⁶⁰Zn in the f7/2–p3/2–p1/2–f5/2 shell model with a surface delta force

⁶⁰Zn is modelled as ten protons and ten neutrons outside an inert ⁴⁰Ca core, in the finite basis of the orbits 0f7/2, 1p3/2, 1p1/2 and 0f5/2 at ε = 0, 2.1, 4 and 6.5 MeV. They interact only through the surface delta force −4πA δ(Ω₁₂), with all radial integrals set to 1 and A = 0.4 MeV for pairs of isospin 0 and 0.5 MeV for isospin 1. Bound the ground-state energy E, the lowest of 2.3×10⁹ levels.

After allowing for any numerical error, bounds are rounded outwards (lower ones down, upper ones up). Gaps come from the printed numbers.

Some diagonal elements of the interaction V, in MeV:
p3/2–p3/2, J = 0…3: −1.00, −0.48, −0.20, −0.48
p3/2–p1/2, J = 1, 2: −0.80, −0.48 (T = 0) and 0, −0.40 (T = 1)
p1/2–p1/2, J = 0, 1: −0.50, −0.40
Between J = 0 pairs in f7/2, p3/2, p1/2, f5/2, V ≈ [−2.00, −1.41, −1.00, −1.73; −1.41, −1.00, −0.71, −1.22; −1.00, −0.71, −0.50, −0.87; −1.73, −1.22, −0.87, −1.50].

Average over all determinants of protons (f7/2)⁸ (p3/2)², neutrons (f7/2)⁸ (p3/2)². Pair counts times means of the unrounded V, isospin 0 then 1, are 36·(−0.5333) + 84·(−0.2857) for f7/2–f7/2, 16·(−0.6000) + 48·(−0.2500) for f7/2–p3/2 and 2.5·(−0.4800) + 3.5·(−0.3333) for p3/2–p3/2. With Σε = 8.4, this centroid gives E ≤ −58.76.

H is the sum over 190 pairs of V + (ε₁ + ε₂)/19, whose lowest eigenvalues, with their (J, T), are at least −4.725 (0, 1), −3.716 (1, 0), −3.058 (2, 1), −2.480 (3, 0), −2.335 (2, 0) and −2.238 (1, 0). So E ≥ 190·(−4.725) ≥ −897.75. By Yang's bound one pair state holds at most 20·22/(2·40) = 11/2 pairs, so filling the multiplets gives E ≥ (33/2)·(−4.725) + (33/2)·(−3.716) + (165/2)·(−3.058) + (77/2)·(−2.480) + (55/2)·(−2.335) + (17/2)·(−2.238) ≥ −570.28.

Minimizing ⟨H⟩ over two-body density matrices that obey necessary conditions gives a lower bound. Coupled to good angular momentum, the matrix has 195 entries. D, Q and G require ⟨O†O⟩ ≥ 0 for O = aa, a†a† and a†a, and T1 and T2 require ⟨O†O + OO†⟩ ≥ 0 for a†a†a† and a†a†a, in blocks labelled by the rank and isospin of O. Where a row's optimum clearly violates a block not yet imposed, one is named.
conditions | blocks, largest size | E ≥ | gap | violated eigenvalue | time
D | 14, 8 | −897.69 | 20067% | G(1, 0): −10 | 60 ms
DQ | 28, 8 | −894.61 | 19993% | G(1, 0): −9.0 | 0.2 s
DG | 30, 13 | −79.14 | 390% | Q(0, 1): −0.10 | 0.3 s
DQG | 44, 13 | −79.08 | 388% | T2(3/2, 1/2): −0.20 | 0.3 s
+T1 | 63, 61 | −78.83 | 382% | T2(5/2, 1/2): −0.13 | 3 s
+T2 | 84, 183 | −74.09 | 269% | – | 34 s
From above, Hartree–Fock (0.4 s) gives −62.92. So −74.09 ≤ E ≤ −62.92 MeV, with the lower bound from the +T2 row, whose own certificate isn't printed. Gaps to that upper bound are shares of 4.16 MeV, the trial state's gain below the centroid, and include that state's own error.

In the trial state, the DQG certificate's squares make up its gap of 16.16 MeV (G 99%, D 1%, Q under 1%). Of its 16 G blocks, these matter most. Listed, from unrounded values, are the lowest eigenvalue at the DQ optimum, the MeV lost if the block is dropped, its squares' value in the trial state, and the main transitions in its leading square.
block | eigenvalue | loss | value | transitions
(1, 0) | −9.00 | 18 | 1.59 | 31% f5/2→f7/2, 24% f5/2→f5/2, 13% f7/2→f7/2
(2, 1) | −2.67 | 16 | 1.24 | 26% p3/2→f7/2, 17% f5/2→p1/2, 13% f5/2→f7/2
(3, 0) | −9.00 | 13 | 1.80 | 18% p1/2→f7/2, 13% p3/2→f7/2, 13% p3/2→p3/2
(0, 1) | 3.67 | 11 | 0.01 | 39% f5/2→f5/2, 38% f7/2→f7/2, 15% p3/2→p3/2
(1, 1) | −2.67 | 7.3 | 1.72 | 41% f5/2→f7/2, 23% f7/2→f7/2, 11% f5/2→f5/2
(2, 0) | −9.00 | 5.0 | 2.17 | 26% f5/2→f7/2, 15% f5/2→p3/2, 10% f7/2→p3/2
(3, 1) | −2.67 | 4.9 | 1.87 | 21% p1/2→f7/2, 18% f7/2→f7/2, 14% p3/2→f7/2
(4, 1) | −2.67 | 3.5 | 0.59 | 32% f5/2→p3/2, 24% f5/2→f7/2, 22% p1/2→f7/2

The orbits' occupations (uncertified), and the number of pairs in the fullest J = 0 isotriplet, with I the total spin:
optimum | f7/2 | p3/2 | p1/2 | f5/2 | pairs | ⟨I²⟩
DQ | 8.00 | 4.00 | 2.00 | 6.00 | 190.00 | −3510.0
DQG | 11.47 | 4.38 | 1.81 | 2.34 | 4.66 | 0.05
+T1 | 11.57 | 4.33 | 1.71 | 2.39 | 4.67 | 0.006
+T2 | 12.77 | 4.30 | 1.45 | 1.48 | 3.65 | 5.1
Hartree–Fock | 13.28 | 4.23 | 1.77 | 0.73 | 2.26 | 34.9

With ⟨H⟩ ≤ −62.92 added, the last rung proves that the lowest state has, on average, 7.92 to 16.00 nucleons in f7/2, 0.41 to 7.88 in p3/2, 0.00 to 3.99 in p1/2 and 0.00 to 5.65 in f5/2.